Handy–Bessis bounds for the potential 2/r + r⁴ (four dimensions, ℓ = 2)

A particle in four dimensions has H = ½p² + V(r), with V = 2/r + r⁴ and ħ = m = 1. Its angular momentum is ℓ = 2. Bound the lowest level of this sector, E₀.

Bounds, including derived ones, are rounded outwards (lower ones down, upper ones up). Widths come from the printed numbers.

The reduced radial function u obeys −0.5u″ + Uu = Eu, with U = 4.375r⁻² + 2r⁻¹ + r⁴, and vanishes at the origin like r^(7/2). The lowest state has no node, so μₜ = ∫rᵗ Gu dr, with G = r^(7/2), are the moments of a positive measure. For a test function Gh, (H − E)Gh = GR with
  R = −0.5h″ − 3.5r⁻¹h′ + (r⁴ + 2r⁻¹ − E)h.
At E = E₀, ∫GRu dr = 0. Taking h = rᵗ gives
  μₜ₊₄ − Eμₜ + 2μₜ₋₁ − 0.5t(t + 6)μₜ₋₂ = 0
With μ₀ = 1, in terms of E, μ₁, μ₋₁, μ₂ and μ₃,
  μ₄ = E − 2μ₋₁
  μ₅ = −2 + Eμ₁ + 3.5μ₋₁
  μ₆ = 8 − 2μ₁ + Eμ₂
  μ₇ = 13.5μ₁ − 2μ₂ + Eμ₃

Their Hankel matrix must be positive, also when weighted by r⁻¹. For instance,
  μ₂μ₄ − μ₃² = Eμ₂ − 2μ₂μ₋₁ − μ₃² ≥ 0
  μ₃μ₅ − μ₄² = −E² − 2μ₃ + 4Eμ₋₁ + Eμ₁μ₃ + 3.5μ₃μ₋₁ − 4μ₋₁² ≥ 0
Where that fails, some h has R > 0, which the integral above forbids at E₀. At E = 8,
  h = r² − 4r + 4.15
  h′ = 2r − 4
  h″ = 2
  R = r⁶ − 4r⁵ + 4.15r⁴ − 8r² + 34r − 49.2 + 22.3r⁻¹
R is positive for r > 0, with minimum 0.19 at r ≈ 1.07. As h > 0 too, the local energy E + R/h exceeds E, and E₀ > 8 (Barta).
At E = 14,
  h = r⁴ − 6r³ + 11r² − 3.7r − 4.5
  h′ = 4r³ − 18r² + 22r − 3.7
  h″ = 12r² − 36r + 22
  R = r⁸ − 6r⁷ + 11r⁶ − 3.7r⁵ − 18.5r⁴ + 86r³ − 186r² + 154.8r − 32.4 + 3.95r⁻¹
R is positive for r > 0, with minimum 0.080 at r ≈ 1.69. Here h changes sign at r ≈ 1.82. Kept only where h < 0, so that hR < 0, the test function is a trial state of energy below E, so E₀ < 14.
The table has the best bounds found as more moments are used, each with an exactly checked h. Diagonalization guides the search for E. The interval's width is relative to the first excitation energy in this sector, E₁ − E₀ ≈ 6.48.

moments up to | matrix size | E₀ | width | seconds
r⁴ | 3 | ≥ 2.8 | — | 0.02
r⁶ | 4 | ≥ 8.3 | — | 0.03
r⁸ | 5 | [9.1, 12.5] | 0.52 | 0.05
r¹⁰ | 6 | [9.54, 10.01] | 0.073 | 0.05
r¹² | 7 | [9.824, 9.92] | 0.015 | 0.05
r¹⁴ | 8 | [9.828, 9.8488] | 0.0032 | 0.06
r¹⁶ | 9 | [9.8445, 9.8487] | 6.5×10⁻⁴ | 0.06
r²⁰ | 11 | [9.845187, 9.84534] | 2.4×10⁻⁵ | 0.1
r²⁴ | 13 | [9.8452224, 9.8452277] | 8.2×10⁻⁷ | 0.2
r²⁸ | 15 | [9.84522421, 9.84522439] | 2.8×10⁻⁸ | 0.3

With moments up to r¹⁰: without the matrix weighted by r⁻¹, only E₀ ≥ 4.5 is found. Any positive factor may multiply both the measure and the test function, which changes the recursion. With moments up to r¹⁰, and factors scaled to the diagonalized state's size:

factor | E₀ | width
exp(−1.3r) | [9.77, 10.17] | 0.062
exp(−3r) | [9.62, 9.91] | 0.045
exp(−10r) | [8.9, 13.3] | 0.68
exp(−0.5r²) | [9.824, 9.94] | 0.018
exp(−1.3r²) | [9.8405, 9.865] | 0.0038
exp(−3r²) | [−2.0, 10.6] | 1.9

With the factor exp(−1.3r²),
  R = −0.5h″ + (2.6r − 3.5r⁻¹)h′ + (r⁴ − 3.38r² + 10.4 + 2r⁻¹ − E)h
  μₜ₊₄ − 3.38μₜ₊₂ + [2.6(t + 4) − E]μₜ + 2μₜ₋₁ − 0.5t(t + 6)μₜ₋₂ = 0
At E = 9.7,
  h = r⁴ − 6.4r³ + 12r² − 6.5r + 4.8
  h′ = 4r³ − 19.2r² + 24r − 6.5
  h″ = 12r² − 38.4r + 24
  R = r⁸ − 6.4r⁷ + 8.62r⁶ + 15.132r⁵ − 24.66r⁴ − 30.43r³ + 21.776r² + 88.95r − 105.64 + 32.35r⁻¹
R is positive for r > 0, with minimum 0.024 at r ≈ 1.41. Also h > 0, so E₀ > 9.7.
At E = 9.96,
  h = r⁴ + 10r³ − 22r² − 8.7r − 15
  h′ = 4r³ + 30r² − 44r − 8.7
  h″ = 12r² + 60r − 44
  R = r⁸ + 10r⁷ − 25.38r⁶ − 42.5r⁵ + 70.2r⁴ + 113.806r³ − 73.38r² − 205.448r + 152 + 0.45r⁻¹
R is positive for r > 0, with minimum 0.079 at r ≈ 1.08. Here h changes sign at r ≈ 2.32, so E₀ < 9.96.

moments up to | E₀ with this factor | width | seconds
r⁴ | ≥ 9.0 | — | 0.01
r⁶ | [9.3, 10.31] | 0.16 | 0.02
r⁸ | [9.74, 9.93] | 0.029 | 0.03
r¹⁰ | [9.8405, 9.865] | 0.0038 | 0.04
r¹² | [9.8424, 9.84557] | 4.9×10⁻⁴ | 0.05
r¹⁴ | [9.84515, 9.84557] | 6.5×10⁻⁵ | 0.05
r¹⁶ | [9.845196, 9.845244] | 7.4×10⁻⁶ | 0.08
r²⁰ | [9.84522410, 9.8452250] | 1.4×10⁻⁷ | 0.1

Together, these bounds put E₀ in [9.84522421, 9.84522439]. E₀ is concave in the coefficient of r⁴ in V, with slope ⟨r⁴⟩. The same method gives E₀ ≥ 9.6304038 at 0.93 and E₀ ≥ 10.0500017 at 1.07. The chords to E₀ ≤ 9.84522439 at 1 put ⟨r⁴⟩ in [2.92, 3.07], and diagonalization gives 2.99.

Let E* be the lowest level for ℓ = 3. With test functions r^(9/2) exp(−1.3r²) h,
  R = −0.5h″ + (2.6r − 4.5r⁻¹)h′ + (r⁴ − 3.38r² + 13 + 2r⁻¹ − E)h
  μₜ₊₄ − 3.38μₜ₊₂ + [2.6(t + 5) − E]μₜ + 2μₜ₋₁ − 0.5t(t + 8)μₜ₋₂ = 0
  μ₄ = −13 + E − 2μ₋₁ + 3.38μ₂
  μ₅ = −2 − 15.6μ₁ + Eμ₁ + 4.5μ₋₁ + 3.38μ₃
  μ₆ = (−84850 + 8450E − 5000μ₁ − 16900μ₋₁ − 16939μ₂ + 2500Eμ₂)/2500
At E = 12.27,
  h = r⁴ − 6r³ + 11.4r² − 8r + 4.4
  h′ = 4r³ − 18r² + 22.8r − 8
  h″ = 12r² − 36r + 22.8
  R = r⁸ − 6r⁷ + 8.02r⁶ + 12.28r⁵ − 23.002r⁴ − 22.14r³ + 16.73r² + 95.16r − 126.788 + 44.8r⁻¹
R is positive for r > 0, with minimum 0.0084 at r ≈ 1.50. Also h > 0, so E* > 12.27.
At E = 12.7,
  h = r² − 2.6r + 0.5
  h′ = 2r − 2.6
  h″ = 2
  R = r⁶ − 2.6r⁵ − 2.88r⁴ + 8.788r³ + 3.81r² − 5.54r − 15.05 + 12.7r⁻¹
R is positive for r > 0, with minimum 0.070 at r ≈ 1.13. Here h changes sign at r ≈ 0.209 and 2.39, so E* < 12.7.
Moments up to r²⁰ put E* in [12.35650577, 12.35650647], and E* − E₀ in [2.51128138, 2.51128226].